Closed-form bounds for a C₁₇H₁₃ radical with three hexagons in the Hubbard model

The molecule is C₁₇H₁₃, with the SMILES [CH2]C=Cc1cc2ccccc2c2ccccc12. Its 17 carbons, numbered in that order, have one π orbital each, and the 19 bonds are 1–2–…–17, 4–17, 6–11 and 12–17. The Hamiltonian is H = −t Σ hᵢⱼ + U Σ nᵢ↑nᵢ↓, where hᵢⱼ = Σσ (c†ᵢσ cⱼσ + h.c.) hops along a bond. Here t = 1 and U = 2.4, so energies are in units of t.

We bracket E₀, the lowest energy of this finite lattice model with 17 π electrons, from the bond graph and its spectrum. Working figures are rounded, while bounds come from interval arithmetic.

Bounds are rounded outwards (lower ones down, upper ones up), and working figures to the nearest. Gaps and percentages come from the printed bounds.

The graph is bipartite, with the nine atoms 1, 3, 5, 7, 9, 11, 13, 15 and 17 on one sublattice and eight on the other, so by Lieb's theorem the ground state has spin 1/2. Its adjacency matrix A has one zero eigenvalue, and the others are ±x, where y = x² solves y⁸ − 19y⁷ + 145y⁶ − 580y⁵ + 1327y⁴ − 1773y³ + 1344y² − 525y + 81 = 0. So x = 2.4758, 1.9696, 1.7869, 1.3414, 1.2856, 1.1305, 0.7745 and 0.6840. Dropping the repulsion gives E₀ ≥ −2Σx ≥ −22.897.

Langer and Mattis's bound splits H − 10.2 by spin, into two copies of Tσ + 0.6Σsᵢ(nᵢσ − ½), where Tσ is one spin's hopping and sᵢ = 2nᵢ,−σ − 1 = ±1 is conserved. With s the diagonal matrix of those signs, each is at least −½tr√(A² + 0.36 − 0.6(As + sA)). Changing sign on one sublattice reverses only the last term, so by concavity it can be dropped:
E₀ ≥ 10.2 − tr√(A² + 0.36) ≈ 10.2 − 2(2.5475 + 2.0590 + 1.8849 + 1.4695 + 1.4187 + 1.2799 + 0.9797 + 0.9099) − 0.6 = −15.4982, and the certified bound is E₀ ≥ −15.499.

Counting closed walks avoids the eigenvalues. From tr A² = 38, Jensen's inequality gives E₀ ≥ 10.2 − 17√(38/17 + 0.36) ≥ −17.187. The graph has 19 bonds, 26 two-bond paths, 37 three-bond paths, five three-armed stars and three 6-cycles, so tr A⁴ = 2×19 + 4×26 = 142 and tr A⁶ = 2×19 + 12×26 + 6×37 + 12×5 + 12×3 = 668. The Gauss rule with these moments of y = x² has nodes at the roots of 97y² − 596y + 522, 1.0580 and 5.0863, with weights 12.0317 and 4.9683. It can only overestimate √(y + 0.36), whose fourth derivative is negative, so E₀ ≥ −15.723, which recovers 87% of the 1.688 that Jensen lost.

For upper bounds, let the two spins fill the negative levels of −A with opposite staggered potentials ±Δ. At Δ = 0.5, with ω = √(x² + Δ²), each eigenvalue ±x contributes −x²/ω to the hopping energy and Δ/ω to the total staggered moment.

x | eigenvalues | ω | x²/ω | Δ/ω
2.4758 | 2 | 2.526 | 2.427 | 0.198
1.9696 | 2 | 2.032 | 1.909 | 0.246
1.7869 | 2 | 1.856 | 1.720 | 0.269
1.3414 | 2 | 1.432 | 1.257 | 0.349
1.2856 | 2 | 1.379 | 1.199 | 0.363
1.1305 | 2 | 1.236 | 1.034 | 0.405
0.7745 | 2 | 0.922 | 0.651 | 0.542
0.6840 | 2 | 0.847 | 0.552 | 0.590
0.0000 | 1 | 0.500 | 0.000 | 1.000

The hopping energy is −21.498, and the moment per atom is m = 0.4073. Each atom's double occupancy is (1 − mᵢ²)/4, and uneven moments only lower the total, so this spin-density wave's repulsion is at most 10.2(1 − m²) ≈ 8.508, and E₀ ≤ −12.989. A self-consistent unrestricted determinant reaches −13.068, with |n↑ − n↓| = 0.68 (1), 0.54 (3), 0.47 (5), 0.43 (2), 0.35 (7), 0.32 (4, 9, 10, 16), 0.31 (8, 13), 0.29 (14, 15), 0.26 (11) and 0.24 (6, 12, 17) on the atoms in brackets.

A product of singlets puts the six-electron ground state on the hexagons {6, 7, 8, 9, 10, 11} and {12, 13, 14, 15, 16, 17} (at most −4.9928 each) and the two-electron one on 2–3 and 4–5 (1.2 − √5.44 = −1.1324 each), and leaves one electron on atom 1. The other five bonds average to zero, so E₀ ≤ −12.250.

With the unrestricted determinant, −15.499 ≤ E₀ ≤ −13.068, a gap of 19% of that state's binding energy from separate atoms. Redoing the closed-form constructions at other U gives:

U | E₀ ≥ | ≤ spin-density wave | ≤ product of singlets | gap to the best of these
0.5 | −21.000 | −20.779 | −18.081 | 1.1%
1 | −19.305 | −18.670 | −16.325 | 3.4%
2 | −16.460 | −14.520 | −13.290 | 13%
4 | −12.429 | −8.750 | −8.994 | 38%
8 | −8.027 | −4.643 | −5.040 | 59%
16 | −4.507 | −2.361 | −2.613 | 72%